The Jordan–Wigner solution of the XY model in a field on a pentagon

Each site has a spin ½ with Pauli matrices X, Y, Z, and a string is a product of these. Enclose the lowest eigenvalue E₀ of
  (a) H = 2X₁X₂ + 2X₂X₃ + 2X₃X₄ + 2X₄X₅ + 2X₁X₅ + 2Y₁Y₂ + 2Y₂Y₃ + 2Y₃Y₄ + 2Y₄Y₅ + 2Y₁Y₅ − Z₁ − Z₂ − Z₃ − Z₄ − Z₅
  (b) H = −3X₁X₂ − 3X₂X₃ − 3X₃X₄ − 3X₄X₅ − 3X₁X₅ − Y₁Y₂ − Y₂Y₃ − Y₃Y₄ − Y₄Y₅ − Y₁Y₅ − Z₁ − Z₂ − Z₃ − Z₄ − Z₅
  (c) H = −X₁X₂ − X₂X₃ − X₃X₄ − X₄X₅ − X₁X₅ − 2Y₁Y₂ − 2Y₂Y₃ − 2Y₃Y₄ − 2Y₄Y₅ − 2Y₁Y₅ − Z₁ − Z₂ − Z₃ − Z₄ − Z₅

Bounds, including intermediate ones, are rounded outwards (lower ones down, upper ones up). Percentages come from the rounded numbers as printed.

(a) Let aⱼ = Z₁⋯Zⱼ₋₁Xⱼ and bⱼ = Z₁⋯Zⱼ₋₁Yⱼ, which all anticommute and square to 1. The parity Π = Z₁Z₂Z₃Z₄Z₅ commutes with H. Then X₁X₂ = ia₂b₁, X₂X₃ = ia₃b₂, X₃X₄ = ia₄b₃, X₄X₅ = ia₅b₄, X₁X₅ = −ia₁b₅Π, Y₁Y₂ = ia₁b₂, Y₂Y₃ = ia₂b₃, Y₃Y₄ = ia₃b₄, Y₄Y₅ = ia₄b₅, Y₁Y₅ = −ia₅b₁Π, Z₁ = −ia₁b₁, Z₂ = −ia₂b₂, Z₃ = −ia₃b₃, Z₄ = −ia₄b₄, Z₅ = −ia₅b₅. So H = Σ Mⱼₖ iaⱼbₖ in each sector. Rotating the a's and the b's separately makes M diagonal, so the levels are Σ ±ε over its singular values ε. The level −Σε has Π = sign det M, and each change of a sign flips Π.

For Π = 1, M = [[1, 2, 0, 0, −2], [2, 1, 2, 0, 0], [0, 2, 1, 2, 0], [0, 0, 2, 1, 2], [−2, 0, 0, 2, 1]] and MMᵀ = [[9, 4, 4, −4, −4], [4, 9, 4, 4, −4], [4, 4, 9, 4, 4], [−4, 4, 4, 9, 4], [−4, −4, 4, 4, 9]], with characteristic polynomial x⁵ − 45x⁴ + 650x³ − 2970x² + 325x − 9 = (x − 9)(x² − 18x + 1)². Its roots x = ε² give
  ε² = 9, so ε = 3
  ε² = 9 − 4√5, so 0.236 < ε < 0.237, twice
  ε² = 9 + 4√5, so 4.236 < ε < 4.237, twice
As det M = −3, the lowest mode must be excited. The lowest level is at least −0.237 − 3 − 4.237 − 4.237 + 0.236 = −11.475 and at most −11.471.

For Π = −1, M = [[1, 2, 0, 0, 2], [2, 1, 2, 0, 0], [0, 2, 1, 2, 0], [0, 0, 2, 1, 2], [2, 0, 0, 2, 1]] and MMᵀ = [[9, 4, 4, 4, 4], [4, 9, 4, 4, 4], [4, 4, 9, 4, 4], [4, 4, 4, 9, 4], [4, 4, 4, 4, 9]], with characteristic polynomial x⁵ − 45x⁴ + 650x³ − 4250x² + 13125x − 15625 = (x − 25)(x − 5)⁴. Its roots x = ε² give
  ε² = 25, so ε = 5
  ε² = 5, so ε = √5, four times
As det M = 125, the lowest mode must be excited. The lowest level is −√5 − √5 − √5 − 5 + √5 = −5 − 2√5 ≈ −9.4721.

So −11.475 ≤ E₀ ≤ −11.471, and the ground state has Π = 1. The term-by-term bound, −25, is 118% deeper than this lower bound.

(b) For Π = 1, M = [[1, −1, 0, 0, 3], [−3, 1, −1, 0, 0], [0, −3, 1, −1, 0], [0, 0, −3, 1, −1], [1, 0, 0, −3, 1]] and MMᵀ = [[11, −4, 3, −3, 4], [−4, 11, −4, 3, −3], [3, −4, 11, −4, 3], [−3, 3, −4, 11, −4], [4, −3, 3, −4, 11]], with characteristic polynomial x⁵ − 55x⁴ + 1085x³ − 10025x² + 44275x − 75625 = (x − 25)(x² − 15x + 55)². Its roots x = ε² give
  ε² = 25, so ε = 5
  ε² = 15/2 − √5/2, so 2.526 < ε < 2.527, twice
  ε² = 15/2 + √5/2, so 2.935 < ε < 2.936, twice
As det M = 275, no mode need be excited. The lowest level is at least −2.527 − 2.527 − 2.936 − 2.936 − 5 = −15.926 and at most −15.922.

For Π = −1, M = [[1, −1, 0, 0, −3], [−3, 1, −1, 0, 0], [0, −3, 1, −1, 0], [0, 0, −3, 1, −1], [−1, 0, 0, −3, 1]] and MMᵀ = [[11, −4, 3, 3, −4], [−4, 11, −4, 3, 3], [3, −4, 11, −4, 3], [3, 3, −4, 11, −4], [−4, 3, 3, −4, 11]], with characteristic polynomial x⁵ − 55x⁴ + 1085x³ − 9305x² + 34435x − 45369 = (x − 9)(x² − 23x + 71)². Its roots x = ε² give
  ε² = 9, so ε = 3
  ε² = 23/2 − 7√5/2, so 1.916 < ε < 1.917, twice
  ε² = 23/2 + 7√5/2, so 4.396 < ε < 4.397, twice
As det M = −213, no mode need be excited. The lowest level is at least −1.917 − 1.917 − 3 − 4.397 − 4.397 = −15.628 and at most −15.624.

So −15.926 ≤ E₀ ≤ −15.922, and the ground state has Π = 1. The term-by-term bound, −25, is 57% deeper than this lower bound.

(c) For Π = 1, M = [[1, −2, 0, 0, 1], [−1, 1, −2, 0, 0], [0, −1, 1, −2, 0], [0, 0, −1, 1, −2], [2, 0, 0, −1, 1]] and MMᵀ = [[6, −3, 2, −2, 3], [−3, 6, −3, 2, −2], [2, −3, 6, −3, 2], [−2, 2, −3, 6, −3], [3, −2, 2, −3, 6]], with characteristic polynomial x⁵ − 30x⁴ + 295x³ − 1290x² + 2585x − 1936 = (x − 16)(x² − 7x + 11)². Its roots x = ε² give
  ε² = 16, so ε = 4
  ε² = 7/2 − √5/2, so 1.543 < ε < 1.544, twice
  ε² = 7/2 + √5/2, so 2.148 < ε < 2.149, twice
As det M = 44, no mode need be excited. The lowest level is at least −1.544 − 1.544 − 2.149 − 2.149 − 4 = −11.386 and at most −11.382.

For Π = −1, M = [[1, −2, 0, 0, −1], [−1, 1, −2, 0, 0], [0, −1, 1, −2, 0], [0, 0, −1, 1, −2], [−2, 0, 0, −1, 1]] and MMᵀ = [[6, −3, 2, 2, −3], [−3, 6, −3, 2, 2], [2, −3, 6, −3, 2], [2, 2, −3, 6, −3], [−3, 2, 2, −3, 6]], with characteristic polynomial x⁵ − 30x⁴ + 295x³ − 1050x² + 1265x − 484 = (x − 4)(x² − 13x + 11)². Its roots x = ε² give
  ε² = 4, so ε = 2
  ε² = 13/2 − 5√5/2, so 0.953 < ε < 0.954, twice
  ε² = 13/2 + 5√5/2, so 3.477 < ε < 3.478, twice
As det M = −22, no mode need be excited. The lowest level is at least −0.954 − 0.954 − 2 − 3.478 − 3.478 = −10.864 and at most −10.860.

So −11.386 ≤ E₀ ≤ −11.382, and the ground state has Π = 1. The term-by-term bound, −20, is 76% deeper than this lower bound.